Pairing of 35 active neutrons in orbits of a spherical Nilsson potential: quasi-spin bounds

Above a frozen core, the model keeps four levels (0i11/2, 0j15/2, 2d5/2, 1g7/2) at ε = 0, 0.3, 1.8, 2.8 MeV, with room for 6, 8, 3, 4 time-reversed pairs. Of the 35 neutrons, one in 2d5/2 stays unpaired (seniority 1), and its fixed energy 1.8 is left out. With p_j pairs in level j, and S₊ = Σ S_j₊ creating a pair in any state,
H = 0.6 p₂ + 3.6 p₃ + 5.6 p₄ − G S₊S₋, G = 0.4 MeV.
Bound the lowest energy E in this sector.

Bounds are rounded outwards (lower ones down, upper ones up), and the terms that go into them to the safe side. Gaps come from the printed numbers, unless stated otherwise.

Blocking leaves Ω = 6, 8, 2, 4 places for 17 pairs. The levels are quasi-spins 3, 4, 1, 2, with S_j₊S_j₋ = p_j(Ω_j − p_j + 1). The Fermi sea p = (6, 8, 2, 1) gives E ≤ 17.6 − 0.4·(6·1 + 8·1 + 2·1 + 1·4) = 9.6. The total quasi-spin is ≤ 10, so its Casimir gives S₊S₋ ≤ 17·4 = 68 and E ≥ 17.6 − 0.4·68 = −9.6. The state φ that attains 68 fills each level to 17/20, and has energy (17/20)·34.4 − 27.2 ≤ 2.04.

Hole pairs as bosons. The full levels have Σ 2ε_jΩ_j = 34.4, and S₊S₋ = S₋S₊ + 14. Since Ω_j − p_j ≥ S_j₋S_j₊/Ω_j, Cauchy–Schwarz shows that each of the 3 missing pairs takes away at most z, for any z > 5.6 with G Σ Ω_j/(z − 2ε_j) ≤ 1. At z = 10.459 that sum is 0.4·(6/10.459 + 8/9.859 + 2/6.859 + 4/4.859) < 1, so E ≥ 34.4 − 5.6 − 3·10.459 ≥ −2.58.

Cauchy–Schwarz. Here the hole ordering S₊S₋ = S₋S₊ + 14 does better. With weights w = 0.249, 0.354, 0.133, 0.264 of sum 1, S₋S₊ ≤ Σ S_j₋S_j₊/w_j, so H ≥ Σ f_j(p_j) − 5.6 with convex f_j:
f₁ = −(0.4/0.249)(p + 1)(6 − p), increments −6.43, −3.21, 0, 3.21, 6.43, 9.64
f₂ = 0.6 p − (0.4/0.354)(p + 1)(8 − p), increments −6.18, −3.92, −1.66, 0.60, 2.86, 5.12, 7.38, 9.64
f₃ = 3.6 p − (0.4/0.133)(p + 1)(2 − p), increments 3.60, 9.62
f₄ = 5.6 p − (0.4/0.264)(p + 1)(4 − p), increments 2.57, 5.60, 8.63, 11.66
The 17 smallest increments end at 9.62 (next: 9.64) and give p = (5, 7, 2, 3), so E ≥ −9.639 − 4.84 + 7.2 + 10.739 − 5.6 ≥ −2.14.

Two-level pieces. Write H as a sum of three pieces, each with one step of the spectrum and a share of G, so that E is at least the sum of their minima. With q pairs above level k, a piece is tridiagonal in q, for two quasi-spins that Perron–Frobenius makes maximal.
k | piece | quasi-spins | q | lowest ≥
1 | 0.6 q − 0.024 S₊S₋ | 3, 7 | 11 to 14 | 5.237
2 | 3 q − 0.228 S₊S₋ | 7, 3 | 3 to 6 | −1.499
3 | 2 q − 0.148 S₊S₋ | 8, 2 | 1 to 4 | −4.035
Piece 1 has diagonal (5.4, 6.096, 6.888, 7.776) and off-diagonal −0.024·(√216, √260, √168). Shifted by −5.237, its pivots are 0.163, 0.0957, 0.0863, 1.4 > 0.
Piece 2 has diagonal (3.072, 3.336, 4.512, 6.6) and off-diagonal −0.228·(√168, √260, √216). Shifted by 1.499, its pivots are 4.57, 2.92, 1.39, 0.017 > 0.
Piece 3 has diagonal (−0.96, −1.328, −1.104, −0.288) and off-diagonal −0.148·(√96, √180, √168). Shifted by 4.035, its pivots are 3.08, 2.02, 0.982, 0.00049 > 0.
Summing all three, E ≥ −0.297.

Barta. No off-diagonal element of H is positive, so E is at least the least local energy Hψ/ψ of any ψ > 0. With the amplitude Π x_j^p_j on each placement of the 17 pairs, Hψ/ψ = Σ 2ε_j p_j − G[17 + (Σ p_j/x_j)(Σ (Ω_j − p_j) x_j)]. For x = 1, 0.943, 0.66, 0.464, the five lowest of the 19 fillings p and the highest are
(6, 5, 2, 4): 32.6 − 0.4·(17 + 22.9533·2.829) ≥ −0.174
(5, 6, 2, 4): 33.2 − 0.4·(17 + 23.01367·2.886) ≥ −0.167
(4, 7, 2, 4): 33.8 − 0.4·(17 + 23.0742·2.943) ≥ −0.163
(3, 8, 2, 4): 34.4 − 0.4·(17 + 23.1346·3) ≥ −0.162
(6, 7, 0, 4): 26.6 − 0.4·(17 + 22.0439·2.263) ≥ −0.155
(5, 8, 2, 2): 23.2 − 0.4·(17 + 20.8243·1.928) ≥ 0.340
So E ≥ −0.174.

The projected BCS state (S₁₊ + 0.94 S₂₊ + 0.64 S₃₊ + 0.46 S₄₊)¹⁷|blocked⟩/17! has a squared norm of about 0.955, the t¹⁷ coefficient of (1 + t)⁶ (1 + 0.8836 t)⁸ (1 + 0.4096 t)² (1 + 0.2116 t)⁴. It has ⟨p⟩ ≈ 5.48, 7.23, 1.61, 2.68 and, from unrounded values, Σ 2ε_j⟨p_j⟩ ≤ 25.13641 and ⟨S₊S₋⟩ ≥ 62.49138, so E ≤ 25.13641 − 0.4·62.49138 ≤ 0.1399. Barta's least and greatest local energies Hψ/ψ for a converged ψ > 0 (19 components, 10 ms) give 0.1376 ≤ E ≤ 0.1377, with ⟨p⟩ ≈ 5.48, 7.22, 1.61, 2.69. That upper bound is a gain of 9.4623 MeV on the sea, of which this projected state misses 0.023%.

The column G = 0.4 gives the gap from each lower bound above to 0.1377, as a share of that gain. The other two use their own gains, and retuned, unrounded bounds.
method | G = 0.1 | G = 0.4 | G = 1.6 | time
Casimir | 1315% | 103% | 17% | <1 ms
bosons | 113% | 29% | 11% | 80 ms
Cauchy–Schwarz | 2.6% | 24% | 15% | 40 ms
two-level pieces | 93% | 4.6% | 0.17% | 20 ms
Barta | 63% | 3.3% | 0.082% | 20 ms